Proving the ground-state spin of a star with 4 arms as a hopping varies

The five sites have one orbital each, and the four bonds are 1–2, 1–3, 1–4 and 1–5. The Hamiltonian is H = −t Σ hᵢⱼ + U Σ nᵢ↑nᵢ↓, where hᵢⱼ = Σσ (c†ᵢσ cⱼσ + h.c.) hops along a bond. Here t = 1 and U = 8, so energies are in units of t.

Let H(λ) be this Hamiltonian with the hopping on 1–2 multiplied by λ. E(S) is the finite model's lowest energy with four electrons and total spin S. Which spin is lowest at each point of 1 ≤ λ ≤ 2.4?

Lower bounds are rounded down (after a tiny safety margin that can shift even round values), intervals where the spin is proved are rounded inwards, and those that contain a crossing outwards. Percentages come from the printed intervals.

Values on a grid prove nothing in between, but each E is a minimum of functions linear in λ, and so is concave. It therefore lies above the chord through any two lower bounds, between their points, and below the straight line ⟨H(λ)⟩ of any one trial state, whose slope is that state's hopping energy on the scaled bonds per unit λ. The lower bounds below come from verified Cholesky factorizations (the numbers of multiplets are 50 for S = 0 and 45 for S = 1; 0.04 s in all), and the lines from the lowest state at each point, rounded upwards.

λ | E(0) ≥ | line above E(0) | E(1) ≥ | line above E(1) | other spins ≥
1 | −2.4894 | −1.7643 − 0.725λ | −2.3766 | −1.4523 − 0.9241λ | −2.0001
1.5 | −2.9054 | −1.5176 − 0.9251λ | −2.8872 | −1.2758 − 1.0741λ | −2.2913
1.65 | −3.0478 | −1.4442 − 0.9717λ | −3.0504 | −1.2326 − 1.1016λ | −2.3922
1.8 | −3.1968 | −1.3707 − 1.0144λ | −3.2177 | −1.1875 − 1.1277λ | −2.4980
2.4 | −3.8509 | −1.0633 − 1.1614λ | −3.9244 | −0.9789 − 1.2272λ | −2.9598

The lines above E(1) from λ = 1.8 and 2.4 meet at λ ≈ 2.0965, at a height of −3.5517. The nearest rival chord, under E(0), is at −3.5200 there and clears both ends too, so S = 1 on that whole interval. Between λ = 1.5 and 1.65, the chord under E(1) minus the line −1.5176 − 0.9251λ above E(0) goes from 0.01805 to −0.006385, which gives S = 0 from 1.5 up to 1.610. Between λ = 1.65 and 1.5, the chord under E(0) minus the line −1.2326 − 1.1016λ above E(1) goes from 0.00244 to −0.0204, which gives S = 1 from 1.65 down to 1.634. The points were chosen one at a time, each near the middle of a long stretch that was still open. Using every interval's chords and the lines from its two ends, they decide this much:

point added | proved | share of the range left open
1 and 2.4 | S = 0 on (1, 1.29); S = 1 on (2.12, 2.4) | 59%
1.8 | S = 0 on (1, 1.34); S = 1 on (1.72, 2.4) | 27%
1.5 | S = 0 on (1, 1.6); S = 1 on (1.67, 2.4) | 5.0%
1.65 | S = 0 on (1, 1.625); S = 1 on (1.634, 2.4) | 0.64%

The singlet and the triplet cross somewhere in 1.625 ≤ λ ≤ 1.634. At λ = 1.65 their lines' slopes are −0.9717 and −1.1016, so raising λ favours the triplet.